Bosons with density-assisted hopping on the ABAB chain at filling 1/2

Each site of the infinite ABAB chain (sites of two types alternate) holds any number of bosons, n = b†b. An A site (1/2 of all) has 2 neighbours, and a B site has 2 neighbours.
H = −Σ_⟨ij⟩ K_ij + Σ u_i, with K_ij = b_i†b_j + ½b_i†(n_i + n_j)b_j + h.c. and u = 8n(n − 1), to which B sites add 4n.
Bound e, the lowest energy per site at mean density ⟨n⟩ = 1/2.

Bounds and percentage ranges are rounded outwards (lower ends down, upper ends up). Gaps and other percentages come from the printed numbers.

Anderson's bound writes H as a sum of overlapping cluster Hamiltonians h, each at least its lowest level. Single bonds need no chemical potential here. Each h conserves N = Σ n, so small N can be diagonalized (levels at or near the minimum are rounded down, to certified floors). For the tail of large N, h is bounded by a sum of one-site floors, since K_ij ≤ κ_i + κ_j with κ = ½n + n².
A bond, from A to B, has h = −K₁₂ + ½u₁ + ½u₂. On |0, 2⟩, |1, 1⟩, |2, 0⟩ it is [12, −(3/2)√2, 0; −(3/2)√2, 2, −(3/2)√2; 0, −(3/2)√2, 8]. For N = 0…2 the lowest levels are 0, −0.41422, 0.954. For whole n the floor is 3n² − 4.5n ≥ 5n − 7 on A and 3n² − 2.5n ≥ 5n − 4.5 on B, so h ≥ 5N − 11.5, which is at least 3.5 from N = 3 on. So e ≥ −0.41422 ≥ −0.4143.

For the star of bonds around a B site, let h be u + 0.19n at the centre, plus the mean of u + 0.19n − 2K over its 2 neighbours. For N = 0…3 the lowest levels are 0, −0.34593, −0.3449, 2.3261. For whole n the floor is 6n² − 4.81n ≥ 4n − 2.81 on the centre and 3n² − 4.405n ≥ 4n − 5.405 on each of 2 tips, so h ≥ 4N − 13.62, which is at least 2.38 from N = 4 on. The stars add up to H with u replaced by u + 0.19n, so e ≥ −0.095 + 1/2 × (−0.34593) ≥ −0.2680.

Trial states bound e from above. The best Gutzwiller product of one-site states that was found has probabilities P(0), P(1), … ≈ 0.131, 0.861, 0.008, <0.001, … with |⟨b⟩| = 0.46 on A, and 0.879, 0.120, 0.001, <0.001, … with |⟨b⟩| = 0.34 on B. From its unrounded amplitudes, on-site energy 0.32262 and hopping −0.36201 give e ≤ −0.0393. Products of clusters of 2 sites, holding 1/2 of the bonds, give −0.1190. Matrix-product states of bond dimension 2, 4, 8 and 12 give −0.2305, −0.2455, −0.2455 and −0.2455.

In the table, a cluster's bonds first have equal weights within a class, each with its share of its ends. Then each u, n and bond gets its own weight. The chemical potential is optimized for every entry. Sectors up to the listed N are certified one by one, on symmetric states, which hold the lowest level by Perron–Frobenius. An asterisk means that the tail's floor is reached, so a higher N could do better. Gaps from the reweighted bounds to −0.2455 are relative to T = 0.484, the size of the hopping energy in the matrix-product state.
clusters | sites | N ≤ | states in the largest sector | e ≥ (equal) | e ≥ (reweighted) | gap | seconds
bonds | 2 | 24 | 25 | −0.4143 | −0.4143 | 35% | 0.09
stars | 3, 3 | 5 | 12 | −0.3148 | −0.2676 | 4.6% | 0.2
4 consecutive sites | 4 | 6 | 84 | −0.2919 | −0.2673 | 4.5% | 0.1
5 consecutive sites | 5, 5 | 8 | 255 | −0.2798 | −0.2510 | 1.1% | 0.5
6 consecutive sites | 6 | 9 | 2002 | −0.2730 | −0.2503 | 0.99% | 1
7 consecutive sites | 7, 7 | 10 | 4032 | −0.2684 | −0.2475* | 0.41% | 2
8 consecutive sites | 8 | 11 | 31824 | −0.2651 | −0.2522* | 1.4% | 18

For the 7 consecutive sites, leaving the weights of n, of u or of the bonds unoptimized gives −0.2522, −0.2491 or −0.2518. With all weights free, also making equivalent sites agree on every P(n) up to n = 4 gives −0.2474. Thus −0.2474 ≤ e ≤ −0.2455, and the Gutzwiller bound is too high by 42% to 43% of T.

With the hopping scaled by s, using reweighted 7 consecutive sites:
s | e ≥ | Gutzwiller e ≤ | its largest |⟨b⟩|
1/4 | −0.0157 | 0.0001 | 0
1/2 | −0.0623 | 0.0001 | 0
3/4 | −0.1396 | 0.0001 | 0
5/4 | −0.3861 | −0.1666 | 0.59
As e is concave in s, the true hopping energy at s = 1 is at least (−0.3861 + 0.2455)/0.25 = −0.5624 and at most (−0.2455 + 0.1396)/0.25 = −0.4236.